The best shape of cluster for the Kondo lattice model on the checkerboard lattice at n = 13/8

Spin-½ electrons move on an infinite two-dimensional lattice with sites A and B in each cell. Each site i also has a localized spin ½, labelled i′. Each cell's bonds, with the far end's cell offset in brackets, are of two types:
  α (sides): A–B, A–B(1,0), B–A(0,1), A–B(1,−1)
  β (diagonals): A–A(1,0), B–B(0,1)
Each site has six bonds.

  H = −Σ_bonds t T_ij + Σ_sites J_K S_i·S_i′,

with T_ij = Σ_σ (c†_iσ c_jσ + h.c.), n_i = n_i↑ + n_i↓ and S_i the spin at i. Here t = 1 and J_K = −8. There are n = 13/8 electrons per site, or 13/4 per cell, and e is the ground-state energy per site.

Which of these clusters of five sites gives the highest lower bound on e? Sites are named by position, so B10 is site B of cell (1,0).
  (a) A00 B00 B01 B02 B03
  (b) A00 A01 A10 B10 A11
  (c) A02 B10 B11 A12 B12
  (d) A01 B01 B10 A11 B11

Bounds are rounded outwards (lower ones down, upper ones up), and a tiny safety margin can shift even round values. Gaps come from the printed numbers.

Averaging a ground state over the lattice's symmetries keeps its energy and gives equivalent terms equal means. All sites are equivalent. So if a cluster operator h has the same total coefficient, for each type of term, as one cell of H − μ Σ n_i, then 2e − 3.25μ = ⟨h⟩, which is at least the lowest level λ of h over all sectors of particle number and Sᶻ. Each bound has its own best μ, and a cluster's means refer to a mixture of the lowest states of h with the right density. A cell has four α bonds and two β bonds, so with the sites numbered as listed, equal weights are:
cluster | bonds | shape | weight of a bond (α, β) | of a site
(a) | α 12, β 23 34 45 | path | 4, 2/3 | 2/5
(b) | α 14 24 34 45, β 13 25 | two triangles | 1, 1 | 2/5
(c) | α 13 15 34 45, β 14 23 35 | four triangles, one dangling site | 1, 2/3 | 2/5
(d) | α 12 13 15 34 45, β 14 35 | four triangles, one dangling site | 4/5, 1 | 2/5

Upper bounds come from trial states. Uncorrelated sites, filled at random so as to minimize just the on-site terms, have energy −0.75. A Fermi sea among frozen local spins (a net spin of 0.69 per site) gives e ≤ −1.499938. Separate strips holding 2/3 of the bonds, in matrix-product states of bond dimension 33, give e ≤ −1.467123. A gap is the distance from a lower bound to −1.499938, relative to the energy −0.75 + 1.499938 = 0.749938 gained over the uncorrelated sites.

Each bound is at its best μ. N lists the particle numbers in one optimal mixture, with uncertified probabilities.
cluster | equal weights | optimized weights | gap | N | seconds
(a) | −4.004125 | −2.815717 | 175% | 8 (0.875), 9 (0.125) | 6
(b) | −1.968277 | −1.875001 | 50% | 7 (0.302), 8 (0.323), 9 (0.324), 10 (0.051) | 1
(c) | −1.913300 | −1.500001 | 0.0084% | 6 (0.143), 7 (0.139), 8 (0.260), 9 (0.365), 10 (0.093) | 2
(d) | −1.841277 | −1.500001 | 0.0084% | 6 (0.11), 7 (0.07), 8 (0.51), 9 (0.20), 10 (0.11) | 1

Clusters (c) and (d) tie for best after optimization, while with equal weights (d) is best. Here a cluster with more bonds always gives the better optimized bound. Reweighting helps (a) most, by 1.188408.

The weights of (a), at μ = 6.51, round to
  h = −4 T_12 − 1.16 T_23 − 0.73 T_34 − 0.11 T_45 − 1.72 S_1·S_1′ − 5.54 S_2·S_2′ − 6.72 S_3·S_3′ − 2.02 S_4·S_4′ − 3.84 n_1 − 5.66 n_2 − 2.54 n_3 − 0.93 n_4 − 0.05 n_5.
With 0, 1, 2, … electrons the lowest levels are about 0.00, −10.05, −18.38, −22.74, −24.88, −26.07, −26.68, −26.761, −26.790, −26.787, −26.04. The proved minimum gives e ≥ [−26.790017 + 6.51 × 3.25]/2 ≥ −2.816259. A separate certificate, not shown, has less rounded coefficients, and its own minimum over all particle numbers gives −2.815717.

For (c), at μ = 4, h is the sum over rows of the coefficient times the average of the operators.
operators | equal share | mean at equal shares (uncertified) | optimized coefficient, rounded
T_ij on α bonds, total −4:
  T_13, T_34 | 1/2 | 0.72 | −2
  T_15, T_45 | 1/2 | 0.66 | −2
T_ij on β bonds, total −2:
  T_14 | 1/3 | −0.52 | −1
  T_23 | 1/3 | 0.51 | 0
  T_35 | 1/3 | −0.50 | −1
S_i·S_i′, total −16:
  S_1·S_1′, S_4·S_4′ | 2/5 | 0.09 | −6.314
  S_2·S_2′ | 1/5 | 0.03 | −3.378
  S_3·S_3′ | 1/5 | 0.12 | −3.167
  S_5·S_5′ | 1/5 | 0.10 | −3.141
n_i, total −8:
  n_1, n_4 | 2/5 | 1.60 | −3.579
  n_2 | 1/5 | 1.87 | −0.844
  n_3 | 1/5 | 1.48 | −1.792
  n_5 | 1/5 | 1.58 | −1.785
The levels are about 0.00, −5.58, −10.15, −11.84, −13.33, −14.83, −16.000, −16.000, −16.001, −16.001, −16.000. The proved minimum gives e ≥ [−16.000626 + 4 × 3.25]/2 = −1.500313. A separate certificate with less rounded coefficients gives −1.500001. Equal weights let ⟨T_23⟩ exceed ⟨T_14⟩ by 1.03, and the optimum brings both to about 0.23.

Two shapes can share H, each adding its own λ. Pairing (c) with (d) gains nothing at this precision. No other pair was tried.

Result: −1.500001 ≤ e ≤ −1.499938, a gap of 0.0084%. The lower bound comes from the separate certificate for cluster (c).

With J_K tripled, the optimized bounds become (a) −4.282718, (b) −3.375001, (c) −3.000001 and (d) −3.000001, so the lead is unchanged.